A three-state model of the electron repulsion of triplet MgGe, bounded by hand

MgGe has a bond of 2.60 Å, with z pointing from Mg to Ge. Take the Coulomb Hamiltonian Ĥ of 6 electrons (38 more are frozen) in 8 orbitals: 10σ² 11σ² 5π² of Hartree–Fock (ROHF) in cc-pVTZ, and the 4 virtual combinations closest to the ANO-RCC-MB space. A is the electron repulsion, Σ1/r_ij over pairs of the 6 active electrons (in Eh).

Keep only the ROHF determinant Φ and the normalized parts 11σ² → 12σ² of ĤΦ and 11σ → 12σ of AΦ. In that order, rounding defines a finite model. With rows separated by semicolons, the energy above Φ's, in 0.01 Eh, is
H = [0, 7, 0; 7, 22, 0; 0, 0, 17],
and A = 3.8765 + 0.01B, with
B = [0, 7, 36; 7, 0, 36; 36, 36, 6].
Enclose ⟨B⟩ in the lowest eigenvector ψ of H, whose eigenvalue is E₀. Bounds are rounded outwards.

The bounds on s² and 2sΔ, and the second proof's energy U, are rounded up before they are used. Widths and the percentage come from the printed numbers.

Without its first row and column, H has Gershgorin discs that start at 22 and 17. By interlacing, its second eigenvalue is at least β = 17. The discs of B give −66 ≤ B ≤ 78. A trial vector with mean energy U and variance σ² is within an angle of ψ whose sine s obeys s² ≤ σ²/(σ² + (β − U)²). If B has mean b and variance Δ² in it, splitting ψ along and across it gives b − 2sΔ − s²(b + 66) ≤ ⟨B⟩ ≤ b + 2sΔ + s²(78 − b).

Φ itself has U = b = 0, σ² = 7² = 49 and Δ² = 7² + 36² = 1345. So s² ≤ 49/(49 + 17²) ≈ 0.145, 2sΔ ≤ 28.0, and ⟨B⟩ lies in [−38, 40].

First-order perturbation theory gives (1, −7/22, 0/17), and 20 times that rounds to v = (20, −6, 0). Then v·v = 436, Hv = (−42, 8, 0) and Bv = (−42, 140, 504), so U = −888/436 ≈ −2.0366972, σ² = 1828/436 − U² ≈ 0.044525, b = −1680/436 ≈ −3.853 and Δ² = 275380/436 − b² ≈ 616.8. So s² ≤ 0.044525/(0.044525 + 19.037²) ≈ 0.000123, 2sΔ ≤ 0.551, and ⟨B⟩ lies in [−4.5, −3.2].

Correcting each entry but the first by its residual over H_ii − U gives (20, −6 + 4.2/24, 0/19), and 5 times that rounds to v = (100, −29, 0). Then v·v = 10841, Hv = (−203, 62, 0) and Bv = (−203, 700, 2556), so U = −22098/10841 ≈ −2.038372844, σ² = 45053/10841 − U² ≈ 0.00083359, b = −40600/10841 ≈ −3.745 and Δ² = 7064345/10841 − b² ≈ 637.6. So s² ≤ 0.00083359/(0.00083359 + 19.038²) ≈ 2.30×10⁻⁶, 2sΔ ≤ 0.0766, and ⟨B⟩ lies in [−3.83, −3.66].

Correcting each entry but the first by its residual over H_ii − U gives (100, −29 − 2.9/24, 0/19), and 5 times that rounds to v = (500, −146, 0). Then v·v = 271316, Hv = (−1022, 288, 0) and Bv = (−1022, 3500, 12744), so U = −553048/271316 ≈ −2.038390659, σ² = 1127428/271316 − U² ≈ 0.00036903, b = −1022000/271316 ≈ −3.767 and Δ² = 175704020/271316 − b² ≈ 633.4. So s² ≤ 0.00036903/(0.00036903 + 19.038²) ≈ 1.02×10⁻⁶, 2sΔ ≤ 0.0509, and ⟨B⟩ lies in [−3.82, −3.71].

A second proof needs no gap. If H + λB − L is positive, its mean in ψ gives λ⟨B⟩ ≥ L − E₀ ≥ L − U, with U = −2.03839 from the last v. Each L is just under the lowest eigenvalue of H + λB, found numerically, at the best of 12 round λ of each sign. For λ = 0.001 and L = −2.0422 that matrix is [2.0422, 7.007, 0.036; 7.007, 24.0422, 0.036; 0.036, 0.036, 19.0482]. Eliminating from the last row up, exactly but shown rounded, leaves [2.042132, 7.006932; 7.006932, 24.042132], and finally 2.042132 − 7.006932²/24.042132 ≈ 5×10⁻⁶. All pivots are positive, so ⟨B⟩ ≥ (−2.0422 + 2.03839)/0.001 = −3.81.

For λ = −0.001 and L = −2.03469 that matrix is [2.03469, 6.993, −0.036; 6.993, 24.03469, −0.036; −0.036, −0.036, 19.02869]. Eliminating from the last row up, exactly but shown rounded, leaves [2.034622, 6.992932; 6.992932, 24.034622], and finally 2.034622 − 6.992932²/24.034622 ≈ 1×10⁻⁵. All pivots are positive, so ⟨B⟩ ≤ (−2.03469 + 2.03839)/(−0.001) = −3.7.

The two intervals are about equally wide. Together they put ⟨B⟩ in [−3.81, −3.71], and this model's ⟨A⟩ in [3.8384, 3.8394] Eh. Diagonalization (uncertified) gives E₀ = −2.03840, a second eigenvalue of 17.0 against β = 17, and ⟨B⟩ = −3.758, of whose size the width is 2.7%. With all ³A₂ states of these orbitals, ⟨A⟩ would be 3.756; the bounds cover neither the truncation nor the rounding.